Lowest energy at 8 flux quanta per cell in a rectangular lattice with plane group pg

A spinless charge in the infinite plane has H = (−i∇ − A)² + V, with

V = −0.1 C₁ + 0.1 C₂ − 0.05 C₃
C₁ = cos x
C₂ = sin x sin y
C₃ = cos x sin 2y

The coordinates are the phases bᵢ·r of the cell's reciprocal basis, so ∇² = ∂x² + 0.5∂y², with energies in units of ħ²b₁²/2m. Reciprocal vectors G = (h, j) have integer entries, and |G|² = h² + 0.5j². Lengths are in units of 1/b₁. The field B = curl A is uniform, and B times the cell's area is 2π × 8. Bound the bottom E₀ of the spectrum.

Bounds are rounded outwards (lower ones down, upper ones up) unless marked ≈, and the factors exp(−X/2) and √(1 − exp(−X)) below are rounded up. Percentages come from the printed numbers.

The cell's area is 4π²/√0.5, so B ≈ 0.9003163, and without V the Landau levels are (2n + 1)B. Term by term V ≥ −(0.1×1 + 0.1×1 + 0.05×1) = −0.25, and subdividing the cell proves V ≥ v = −0.169. Hence E₀ ≥ B + v ≥ 0.7313. By the diamagnetic inequality, E₀ is also at least its value with no field, which plane waves put above −0.0069. To mix the two, let K = (−i∇ − A)² ≥ B and write H = 0.9K + (0.1K + V). The bracket is at least the bottom of −0.1∇² + V, which plane waves put above −0.0518. So E₀ ≥ 0.9B − 0.0518 ≥ 0.7584, better than either.

Let P project on the lowest Landau level. It turns a wave exp(iG·r) into exp(−X/2) times a unitary, with X = |G|²/2B. These are the waves of V and V²:

wave | G² | sum of coefficients' sizes ≤ | X | exp(−X/2) ≤
C₁ | 1 | 1 | 0.5554 | 0.758
C₂ | 1.5 | 1 | 0.8330 | 0.660
C₃ | 3 | 1 | 1.666 | 0.435
C₄ = cos 2y | 2 | 1 | 1.111 | 0.574
C₅ = sin 2y | 2 | 1 | 1.111 | 0.574
C₆ = cos 2x | 4 | 1 | 2.22 | 0.330
C₇ = sin 2x sin y | 4.5 | 1 | 2.50 | 0.287
C₈ = sin 2x cos y | 4.5 | 1 | 2.50 | 0.287
C₉ = cos 2x cos 2y | 6 | 1 | 3.3322 | 0.189
C₁₀ = cos 2x sin 2y | 6 | 1 | 3.3322 | 0.189
C₁₁ = cos 4y | 8 | 1 | 4.44 | 0.109
C₁₂ = sin 2x cos 3y | 8.5 | 1 | 4.72 | 0.095
C₁₃ = cos 2x cos 4y | 12 | 1 | 6.66 | 0.036

So ‖PVP‖ ≤ 0.1×0.758 + 0.1×0.66 + 0.05×0.435 = 0.16355. Each wave leaks out of the level with amplitude √(1 − exp(−X)), so the squared coupling to higher levels is at most (0.1×0.653 + 0.1×0.752 + 0.05×0.901)² ≤ 0.0345. It's also at most ‖PV²P‖, and
V² = 0.008125 − 0.0025 C₄ + 0.005 C₅ + 0.003125 C₆ − 0.01 C₇ − 0.0025 C₈ + 0.0025 C₉ + 0.005 C₁₀ − 0.000625 C₁₁ + 0.0025 C₁₂ − 0.000625 C₁₃
makes that at most 0.008125 + 0.0025×0.574 + 0.005×0.574 + 0.003125×0.33 + 0.01×0.287 + 0.0025×0.287 + 0.0025×0.189 + 0.005×0.189 + 0.000625×0.109 + 0.0025×0.095 + 0.000625×0.036 ≤ 0.0188. The two blocks of H are at least B − 0.16355 ≥ 0.73676 and 3B + v ≥ 2.53194. The 2×2 matrix with that diagonal and squared coupling 0.0188 gives E₀ ≥ 0.7263, which is no improvement. From above, the level's Gaussian state damps each wave by exp(−X). Centred at (1/6, 4/3)π, where C₁ ≈ 0.866, C₂ ≈ −0.433 and C₃ ≈ 0.750, it gives E₀ ≤ 0.8248.

The unitaries for (1, 0) and (0, 1) commute up to exp(±2πi × 1/8), so they reduce to 8×8 clock and shift matrices, times phases exp(iθ₁) and exp(iθ₂). Now let P keep N levels. At each θ, Ritz's method gives an upper bound. Any E < (2N + 1)B + v is a lower one if no eigenvalue falls below it on subtracting [PV²P − (PVP)²]/[(2N + 1)B + v − E] (Schur). The best state's energy is stationary in θ, so a grid of half-spacing δ misses it by at most ½Σ|V(G)|(|h| + |j|)²δ² ≈ 0.475δ², an allowance that the lower bounds include.

N | (2N + 1)B + v | E₀ ≥ | E₀ ≤ | width/(B − E₀) | allowance for θ | time
1 | 2.53 | 0.8084 | 0.8101 | 1.9% | 2.5×10⁻⁵ | 0.5 s
2 | 4.33 | 0.80902 | 0.80958 | 0.61% | 2.5×10⁻⁵ | 0.8 s
4 | 7.93 | 0.809075 | 0.809108 | 0.036% | 2.5×10⁻⁵ | 1.0 s

So 0.809075 ≤ E₀ ≤ 0.809108, and the lattice lowers the energy by between 0.091208 and 0.091242. The lowest level's upper bound alone finds 99% of the proved 0.091208. At other fields:

flux quanta | B | E₀ | B − E₀
0 | 0 | [−0.0069, −0.0068] | [0.0068, 0.0069]
4 | 0.45016 | [0.3824, 0.3826] | [0.0675, 0.0678]
8 | 0.9003163 | [0.809075, 0.809108] | [0.091208, 0.091242]
16 | 1.80063 | [1.6852, 1.6854] | [0.1152, 0.1155]